A moment bootstrap for the Hubbard model on the tetragonal lattice at n = 1

Spin-½ electrons move on an infinite three-dimensional lattice. The bond vectors, in the lattice basis, are of two types:
  α (in the layers): (1,0,0), (0,1,0), with t = 1
  β (between layers): (0,0,1), with t = 0.5
Each site has six bonds.

  H = −Σ_bonds t T_ij + Σ_sites (U/2) q_i²,

with T_ij = Σ_σ (c†_iσ c_jσ + h.c.) and q_i = n_i − 1. Here U = 5. There is n = 1 electron per site, and e is the ground-state energy per site. Which families of operators raise the lower bound on e most?

Bounds on e are rounded outwards (lower ones down, upper ones up). Gaps and percentages come from the rounded bounds.

For any operators O_a, the matrix ⟨O_a† O_b⟩ is positive semidefinite. The expectation values (moments) of a ground state averaged over the symmetries of H, particle–hole included, obey this. So the least energy of all symmetric moments that do, and that have the given density, is a lower bound, which a sum of squares certifies. Sites are named by position, so 100 is the site at (1,0,0). The equation of motion
  [c↑(111), H] = −[c↑(011) + c↑(101) + c↑(121) + c↑(211)] − 0.5 [c↑(110) + c↑(112)] + 5(n↓(111) − ½) c↑(111)
suggests which O to try.

Positive density matrices on single bonds, kept throughout, give e ≥ −3.9039. At that optimum the amplitudes g = ⟨c†_i↑ c_j↑⟩ around a site have Σg² = 6 × 0.4851² ≈ 1.412, above Pauli's limit ⟨n↑⟩(1 − ⟨n↑⟩) = 0.500 × 0.500 ≈ 0.250. Operators are taken from windows: those of radius 0 to 2, counted in bonds, around the sites 000 010 hold 2, 12 and 38 sites. Taking as O every c_i and c†_i in the largest window gives −1.8048. That optimum has Σg² = 4 × 0.2036² + 2 × 0.1421² ≈ 0.206. The site is empty, spin up, spin down or doubly occupied with probabilities 0.02167, 0.47833, 0.47833 and 0.02167, for which Cauchy–Schwarz allows 0.47833(√0.02167 + √0.02167)² ≈ 0.041, so no state has these moments. Adding b_iσ = (2n_i,−σ − 1)c_iσ gives −1.0764. With windows of radius 0, 1 and 2 this bound is −3.9039, −1.2123 and −1.0764.

Upper bounds come from trial states. Uncorrelated sites, filled at random so as to minimize just the on-site terms, have energy 0. A Hartree–Fock state in a doubled cell (local spins up to 0.38, hardly any net spin) gives e ≤ −0.7495. Separate rods holding 5/9 of the bonds, in matrix-product states of bond dimension 50, give e ≤ −0.6405. A gap is the distance from a lower bound to −0.7495, relative to the energy 0.7495 gained over the uncorrelated sites.

Each round now tries every remaining family and keeps the best. One-site operators fill the window of radius 2, and the others that of radius 1, which has 15 bonds. Here a pair i, j is a bond; l is two bonds from i; S is the spin. Adjoints and all spin components are included. The 4-site ρ is the density matrix of the sites 000 001 010 011. Each entry is the rise of the rounded lower bound, in percent of the distance 0.3269 from −1.0764 to the upper bound, and 0 stands for anything under 0.05.
family | new moments at first | round 1 | round 2 | round 3 | round 4
{n_i, n_i², S_i, c†_i c_j} | 189 | 0 | 0 | 0 | 0
{c_i c_i, c_i c_j} | 68 | 0 | 0 | 0 | 0
q_i c_j | 92 | 4.6 | 0.2 | 0.3 | 0.2
S_i c_j | 116 | 16.9 | kept | kept | kept
c†_i c_j c_j | 91 | 0.8 | 0.1 | 0.2 | 0.2
S_i S_j | 49 | 0 | 0 | 0 | 0
S_i b_j | 116 | 7.5 | 1.7 | 4.9 | kept
c†_i c_l | 210 | 0 | 0 | 0 | 0
q_i c_l | 263 | 0.2 | 0.2 | 0.3 | 0.4
S_i c_l | 403 | 2.7 | 3.6 | kept | kept
4-site ρ | 160 | 0 | 0.1 | 0 | 0.1
Once S_i c_l is in, the gain from S_i b_j grows from 1.7% to 4.9%. Most of what S_i b_j offered in round 1 is also supplied by S_i c_j. Most of what q_i c_j offered in round 1 is also supplied by S_i c_j.

In the ladder each row adds to those above it. The last columns are some uncertified means at one optimum. Sums and limits use their unrounded values.
added | moments | largest matrix | seconds for this solve alone | lower bound | gap | q_i² | T_ij on α | T_ij on β | S_i·S_j on α | S_i·S_j on β | Σg² | its Cauchy–Schwarz limit
bonds only | 13 | 4 | <0.1 | −3.9039 | 421% | 0.379 | 1.940 | 1.940 | −0.466 | −0.466 | 1.412 | 0.235
c_i | 30 | 38 | <0.1 | −1.8048 | 141% | 0.043 | 0.814 | 0.568 | −0.718 | −0.588 | 0.206 | 0.041
b_i | 60 | 76 | <0.1 | −1.0764 | 44% | 0.209 | 0.702 | 0.390 | −0.356 | −0.261 | 0.142 | 0.165
S_i c_j | 176 | 106 | 0.2 | −1.0211 | 36% | 0.242 | 0.713 | 0.400 | −0.171 | −0.100 | 0.147 | 0.184
S_i c_l | 647 | 166 | 0.9 | −1.0092 | 35% | 0.249 | 0.713 | 0.410 | −0.144 | −0.050 | 0.148 | 0.187
S_i b_j | 941 | 196 | 2 | −0.9931 | 33% | 0.257 | 0.712 | 0.419 | −0.147 | −0.052 | 0.149 | 0.191
q_i c_l | 1583 | 256 | 8 | −0.9919 | 32% | 0.256 | 0.711 | 0.420 | −0.146 | −0.052 | 0.149 | 0.191
A spin with six neighbours has Σ_j S_i·S_j ≥ −2. In the row 'b_i', a site holds a spin with probability 0.791, which allows −1.582, yet the sum is −1.948. The later rows respect this to 0.01.

From the bound −0.9919 after round 4, leaving out c_i costs 0.9528; b_i costs 0.4628; S_i c_l costs 0.0225; S_i c_j costs 0.0186; S_i b_j costs 0.0163; q_i c_l costs 0.0012.

The gap 0.2424 of the best bound splits among the terms of H by the difference of their uncertified means:
term | coefficient per site | mean in the bound | in the best trial state | part of the gap
q_i² | 2.5 | 0.256 | 0.217 | −0.098
T_ij on α bonds | −2 | 0.711 | 0.577 | 0.268
T_ij on β bonds | −0.5 | 0.420 | 0.276 | 0.072

Result: −0.9919 ≤ e ≤ −0.7495, a gap of 32%.